A particle in a convex triangle

The vertices are A(0, 0), B(7, 2) and C(2, 3). Bound the lowest eigenvalue λ of the continuum −∇² with hard walls.

Bounds are rounded outwards (lower ones down, upper ones up), and mean energies are rounded up. Gaps and errors come from the printed bounds.

Each side has a linear function d that vanishes on it, and a point's distance from it is d/|∇d|.

side | function | length | value at (5/2, 2) | length/distance
AB | d₁ = 7y − 2x | √53 | 9 | 53/9
BC | d₂ = 17 − x − 5y | √26 | 9/2 | 52/9
CA | d₃ = 3x − 2y | √13 | 7/2 | 26/7

The area is S = 8.5, the perimeter P = 15.9847, and the last column adds up to Q = 15.381. As d₁ + d₂ + d₃ = 17, the inradius is R ≤ 17/(√53 + √26 + √13) ≤ 1.064. With j = 2.4048255… the first zero of J₀, the classical inequalities for convex regions give:

name | inequality | bound
Hersch | λ ≥ (π/2R)² | 2.179
Makai | λ ≥ (πP/4S)² | 2.181
Faber–Krahn | λ ≥ πj²/S | 2.137
Pólya–Szegő | λ ≤ j²Q/2S | 5.233
Pólya | λ ≤ (πP/2S)² | 8.726

Next, |∇ψ|² = (1/13)(2∂xψ − 3∂yψ)² + (1/13)(3∂xψ + 2∂yψ)². The longest chords in these directions are (17/25)×(2, −3) (between C and (84/25, 24/25)) and (17/13)×(3, 2) (between A and (51/13, 34/13)). On a chord t×v, the squared derivative along v costs at least π²/t², so λ ≥ π²(625/3757 + 13/289) ≥ 2.085.

Barta's bound is the infimum of −∇²φ/φ for a positive φ. With φ = d₁ d₂^0.8 d₃^0.6 that ratio is

4.16/d₂² + 3.12/d₃² + 52.8/(d₁d₂) + 24/(d₁d₃) − 6.72/(d₂d₃).

Exact Bernstein coefficients on 20 triangles show it to be at least 2.08. At (2.5, 1.9), where d = (8.3, 5, 3.7), it is 2.085. This bound is below Makai's.

Crouzeix–Raviart elements prove λ₂ ≥ 6.03, so Temple's bound is mean − variance/(6.03 − mean). The trial states are d₁d₂d₃ times a polynomial. The mean energy and variance below belong to the polynomial that is best for Temple, and Rayleigh's upper bound has its own.

degree | terms | mean | variance | Temple | Rayleigh | gap/Rayleigh | time
0 | 1 | 4.457 | 16.9 | no bound | 4.457 | – | 5 ms
1 | 3 | 3.874 | 6.523 | 0.848 | 3.857 | 78% | 6 ms
2 | 6 | 3.730 | 2.062 | 2.833 | 3.603 | 21% | 8 ms
4 | 15 | 3.5467 | 0.377 | 3.394 | 3.491 | 2.8% | 10 ms
6 | 28 | 3.517 | 0.152 | 3.456 | 3.482 | 0.75% | 20 ms
8 | 45 | 3.5061 | 0.097 | 3.467 | 3.480625 | 0.39% | 40 ms

Lehmann–Goerisch with 506 quintic finite-element functions gives 3.480568 ≤ λ ≤ 3.480570. Measured from the latter, Temple's error at degree 8 is about 250 times Rayleigh's. At C, with 112.4°, ψ grows as r^1.60, but these polynomials as r².